An electron in a nanocrystal of tetrahedral symmetry with 38 facets

In nm, the crystal is cut out by x ≤ 3, x + y ≤ 4, x + y − z ≤ 5, x + y + z ≤ 5 and 2x + y + z ≤ 7, with their images under permutations of x, y and z and changes of two signs. Bound the lowest eigenvalue λ of the continuum −∇² with hard walls, and the confinement energy 38.1λ/m meV for an effective mass of m = 0.1 electron masses.

Bounds are rounded outwards (lower ones down, upper ones up). Gaps, percentages and energies in meV come from the printed bounds.

facet | copies | corners | area | distance from (0, 0, 0) | copies×area/distance
x = 3 | 6 | (3, 0, −1), (3, 1, −1), (3, 1, 0), (3, 0, 1), (3, −1, 1), (3, −1, 0) | 3 | 3 | 6
x + y = 4 | 12 | (3, 1, −1), (1, 3, −1), (1, 3, 0), (2, 2, 1), (3, 1, 0) | 3√2 | 2√2 | 18
x + y − z = 5 | 4 | (1, 1, −3), (1, 3, −1), (3, 1, −1) | 2√3 | 5√3/3 | 24/5
x + y + z = 5 | 4 | (2, 2, 1), (1, 2, 2), (2, 1, 2) | √3/2 | 5√3/3 | 6/5
2x + y + z = 7 | 12 | (3, 1, 0), (2, 2, 1), (2, 1, 2), (3, 0, 1) | √6 | 7√6/6 | 72/7

The volume is 18 + 48 + 40/3 + 10/3 + 28 = 332/3, and a ball of that volume has a lower level (Faber–Krahn), so λ ≥ 1.112. A trial state that is constant on scaled copies of the surface gives λ ≤ π²Σ(area/distance)/(3×volume) ≈ π²×40.286/(3×110.67), at most 1.198.

The section at height z or −z has the area S = 28 − 2z² for 0 ≤ z ≤ 1, 38 − 12z for 1 ≤ z ≤ 2 and 54 − 26z + 3z² for 2 ≤ z ≤ 3. By Faber–Krahn in the plane it costs at least V = (2.4048255…)²π/S, so the lowest level of −f″ + Vf is a lower bound. With each slab's least V, integrate −f″ + Vf = 1.02f downwards from f(3) = 0:

down to z | largest S | V ≥ | −f′/f
2.8 | 4.720 | 3.84 | 5.19
2.6 | 6.680 | 2.71 | 2.74
2.4 | 8.880 | 2.04 | 1.91
2.2 | 11.32 | 1.60 | 1.47
2 | 14.00 | 1.29 | 1.18
1.8 | 16.40 | 1.10 | 0.966
1.6 | 18.80 | 0.966 | 0.800
1.4 | 21.20 | 0.857 | 0.662
1.2 | 23.60 | 0.769 | 0.540
1 | 26.00 | 0.698 | 0.428
0.8 | 26.72 | 0.679 | 0.331
0.6 | 27.28 | 0.665 | 0.244
0.4 | 27.68 | 0.656 | 0.163
0.2 | 27.92 | 0.650 | 0.086
0 | 28.00 | 0.648 | 0.011

With no node and f still growing at the middle, λ ≥ 1.02. Among states even under x ↔ y and x ↔ −y, Liu's Crouzeix–Raviart bound (14078 faces) puts the first two levels above 1.05 and 1.99. Given the second, Lehmann–Goerisch turns each Ritz upper bound into a lower one, here with polynomials on 76 tetrahedra:

degree | functions | lower | upper | gap/upper | time
2 | 68 | 1.082 | 1.167 | 7.3% | 10 ms
3 | 265 | 1.1260 | 1.1310 | 0.44% | 30 ms
4 | 672 | 1.1281 | 1.1297 | 0.14% | 90 ms
6 | 2420 | 1.12894 | 1.12923 | 0.026% | 0.4 s

With 1.12894 ≤ λ ≤ 1.12923, the energy is 430.12 to 430.24 meV, of which Faber–Krahn proves 98% and the slices 90%. The lowest level that is odd under x ↔ y lies in [2.3014, 2.3075], by the same method, so it is 446.5 to 449.1 meV higher.